Temple and Schur bounds for Fe₅ as a sulfide-bridged cubane with a dangling site

Sites 1, 2, 3, 5 are Fe²⁺ (s = 2); site 4 is Fe³⁺ (s = 5/2). H = Σ J Sᵢ·Sⱼ over 7 bonds (model values, cm⁻¹):
J = 200 on 2–4, 3–4
J = 170 on 1–4
J = 150 on 4–5
J = 50 on 1–3, 2–3
J = 45 on 1–2
Bound E(S), the lowest energy of total spin S, and find the ground state's spin.

Bounds are rounded outwards (lower ones down, upper ones up), and the squared elements w and the terms of Schur's sum are rounded up. Errors and differences come from the printed numbers.

With S(…) summing spins, H is H₀ = 45 S₁·S₂ + 50 S(1,2)·S₃ + 170 S(1,2,3,5)·S₄ plus V = 30 S₂·S₄ + 30 S₃·S₄ − 20 S₄·S₅. If S(1,2), S(1,2,3) and S(1,2,3,5) have spins a, b and c, H₀ has Kambe's levels ε = −2.5 a(a+1) + 25 b(b+1) − 85 c(c+1) + 85 S(S+1) − 1163.75. Piece by piece,
  30 S₄·S(2,3) ≥ −30×(5/2)×(4 + 1) = −375
  −20 S₄·S₅ ≥ −20×(5/2)×2 = −100
So V ≥ −375 − 100 = −475.

By Weyl, a sector's nth level is at least its nth ε − 475; ρ is this bound for n = 2. Its first Kambe state has ⟨H⟩ = η ≥ E, where each bond of V adds J × projection factors × the dot product of the groups it joins. V's squared elements w to other states follow from 6j symbols, and only nonzero ones are listed. Temple gives E ≥ η − Σw/(ρ − η) if η < ρ. The Schur complement gives E ≥ L if L < ρ and Σ w/(ε − 475 − L) ≤ η − L.

S = 11/2, 52 multiplets: (a, b, c) = (4, 6, 8) at ε = −3245, (4, 5, 7) at −2185, (3, 5, 7) at −2165, (4, 6, 7) at −1885, …
  η = −3245 + 30×(1/4)×(−45/2) + 30×(1/4)×(−45/2) − 20×(1/4)×(−45/2) = −3470, and ρ = −2660.
  To (4, 5, 7) at −2185: w = (30 − 2×30)²×187/288 < 584.4
  To (3, 5, 7) at −2165: w = 30²×187/96 < 1754
  To (4, 6, 7) at −1885: w = (30 + 30 + 3×20)²×187/576 = 4675
  Temple: E ≥ −3470 − 7013.4/810 ≥ −3478.66.
  Schur: L = −3477 works, as 584.4/817 + 1754/837 + 4675/1117 ≤ 0.716 + 2.096 + 4.186 = 6.998 ≤ 7.

S = 9/2, 67 multiplets: (a, b, c) = (4, 5, 7) at ε = −3120, (3, 5, 7) at −3100, (4, 6, 7) at −2820, (4, 4, 6) at −2180, …
  η = −3120 + 30×(11/42)×(−20) + 30×(4/21)×(−20) − 20×(2/7)×(−20) = −22940/7, between −3277.143 and −3277.142, and ρ = −3575.
  To (3, 5, 7) at −3100: w = 30²×100/147 < 612.3
  To (4, 6, 7) at −2820: w = (30 − 2×30)²×50/441 < 102.1
  To (4, 4, 6) at −2180: w = (30 − 2×30)²×1215/1144 < 955.9
  To (3, 4, 6) at −2160: w = 30²×1215/728 < 1503
  To (4, 5, 6) at −1930: w = (11×30 + 8×30 + 30×20)²×15/5096 < 4030
  To (3, 5, 6) at −1910: w = 30²×45/5096 < 7.948
  To (4, 6, 6) at −1630: w = (30 − 2×30)²×15/28028 < 0.4817
  Temple fails, as η ≥ ρ.
  Schur: L = −3577.09 works, as 612.3/2.09 + 102.1/282.09 + 955.9/922.09 + 1503/942.09 + 4030/1172.09 + 7.948/1192.09 + 0.4817/1472.09 ≤ 292.967 + 0.362 + 1.037 + 1.596 + 3.439 + 0.007 + 0.001 = 299.409 ≤ 299.947.

S = 7/2, 76 multiplets: (a, b, c) = (4, 4, 6) at ε = −2945, (3, 4, 6) at −2925, (2, 4, 6) at −2910, (4, 5, 6) at −2695, …
  η = −2945 + 30×(17/60)×(−35/2) + 30×(1/10)×(−35/2) − 20×(1/3)×(−35/2) = −36355/12, between −3029.584 and −3029.583, and ρ = −3400.
  To (3, 4, 6) at −2925: w = 30²×77/64 < 1083
  To (4, 5, 6) at −2695: w = (30 − 2×30)²×49/176 < 250.6
  To (3, 5, 6) at −2675: w = 30²×1/528 < 1.705
  To (4, 3, 5) at −2125: w = (30 − 2×30)²×455/384 < 1067
  To (3, 3, 5) at −2105: w = 30²×1625/1152 < 1270
  To (4, 4, 5) at −1925: w = (17×30 + 6×30 + 40×20)²×91/63360 < 3189
  To (3, 4, 5) at −1905: w = 30²×13/640 < 18.29
  To (4, 5, 5) at −1675: w = (30 − 2×30)²×49/29040 < 1.519
  To (3, 5, 5) at −1655: w = 30²×1/87120 < 0.01034
  Temple fails, as η ≥ ρ.
  Schur: L = −3402.96 works, as 1083/2.96 + 250.6/232.96 + 1.705/252.96 + 1067/802.96 + 1270/822.96 + 3189/1002.96 + 18.29/1022.96 + 1.519/1252.96 + 0.01034/1272.96 ≤ 365.879 + 1.076 + 0.007 + 1.329 + 1.544 + 3.18 + 0.018 + 0.002 + 0.001 = 373.036 ≤ 373.376.

Diagonalization certifies −3475.3238 ≤ E(11/2) ≤ −3475.3237. Errors from that upper end, relative to η − E ≈ −3470 + 3475.3237 = 5.3237, with Schur and Ritz keeping the lowest Kambe states exactly:
  Weyl: ≥ −3720 (4596%)
  Temple: ≥ −3478.66 (63%)
  1 state: ≥ −3477 (31%), ≤ −3470 (100%)
  2 states: ≥ −3476.80 (28%), ≤ −3470.49 (91%)
  3 states: ≥ −3476.15 (16%), ≤ −3472.02 (62%)
  5 states: ≥ −3475.3308 (0.13%), ≤ −3475.286 (0.71%)
  9 states: ≥ −3475.3256 (0.036%), ≤ −3475.311 (0.24%)
  16 states: ≥ −3475.3239 (<0.01%), ≤ −3475.3236 (<0.01%)
Second-order perturbation theory, −3470 − 584.4/1060 − 1754/1080 − 4675/1360 ≈ −3475.61, is too low by 5.4% of η − E.

For other spins Weyl gives E(5/2) ≥ −3195 from (4, 3, 5), E(3/2) ≥ −2920 from (4, 2, 4), E(13/2) ≥ −2615 from (4, 6, 8), and no less for the rest. That leaves S = 9/2 and 11/2 open. With every sector diagonalized, E(11/2) ≤ −3475.3237 and any other spin has E ≥ −3315.26, so 11/2 is lowest, by at least 160.0637 cm⁻¹.